Two coupled potential curves

(a) A particle on the line with two internal states has H = −d²/dx² + [[V₁, C], [C, V₂]] (ħ²/2m = 1), with V₁ = x² + 4x, V₂ = 4x² − x and C = x. Enclose its lowest energy E₀.
(b) As in (a), with V₂ = 4x² − 4x.

Bounds are rounded outwards (lower ones down, upper ones up). Gaps and percentages come from the rounded numbers as printed.

(a) Each channel obeys −d²/dx² ≥ W′ − W² with a W of its own. So with Uᵢ = Vᵢ + Wᵢ′ − Wᵢ², H ≥ E if U₁ > E and (U₁ − E)(U₂ − E) ≥ C² everywhere.

Take W₁ = W₂ = 5x/6 + 5/3, and E = −17/5. Then
  U₁ − E = 11x²/36 + 11x/9 + 131/90 = (11/36)(x + 2)² + 7/30
  U₂ − E = 119x²/36 − 34x/9 + 131/90
  (U₁ − E)(U₂ − E) − C² = 1309x⁴/1296 + 935x³/324 − 13x²/36 − 3013x/810 + 17161/8100 = (1309/1296)(x² + 10x/7 − 5/4)² + (23/224)(x − 63/115)² + 75021/147200
so E₀ ≥ −17/5 = −3.4.

Upper bound. Put exp(−a(x − bᵢ)²/2) in channel i, with overlap exp(−a(b₁ − b₂)²/4). For a = 1, b₁ = −2 and b₂ = −2, the channels' energies are 1/2 + 1/2 − 4 = −3 and 1/2 + 2 + 18 = 41/2, and their coupling is −2. So E₀ ≤ 35/4 − √((47/4)² + 4) = 35/4 − √2273/4 < −3.1689.

So −3.4000 ≤ E₀ ≤ −3.1689, a gap of 23% of the height above the lower adiabatic curve's minimum (1.01). Numerically (uncertified) E₀ ≈ −3.17398. On the same scale the lower bound misses it by 22%, and the upper by 0.50%.

(b) Take W₁ = W₂ = 2x/3 + 4/3, and E = −11/3. Then
  U₁ − E = 5x²/9 + 20x/9 + 23/9 = (5/9)(x + 2)² + 1/3
  U₂ − E = 32x²/9 − 52x/9 + 23/9
  (U₁ − E)(U₂ − E) − C² = 160x⁴/81 + 380x³/81 − 10x²/3 − 736x/81 + 529/81 = (160/81)(x² + 19x/16 − 17/10)² + (43/72)(x − 40/43)² + 197/645
so E₀ ≥ −11/3 > −3.6667.

For a = 1, b₁ = −2 and b₂ = −2, the channels' energies are 1/2 + 1/2 − 4 = −3 and 1/2 + 2 + 24 = 53/2, and their coupling is −2. So E₀ ≤ 47/4 − √((59/4)² + 4) = 47/4 − √3545/4 < −3.1349.

So −3.6667 ≤ E₀ ≤ −3.1349, a gap of 53% of the height above the lower adiabatic curve's minimum (1.00). Numerically (uncertified) E₀ ≈ −3.13774. On the same scale the lower bound misses it by 53%, and the upper by 0.28%.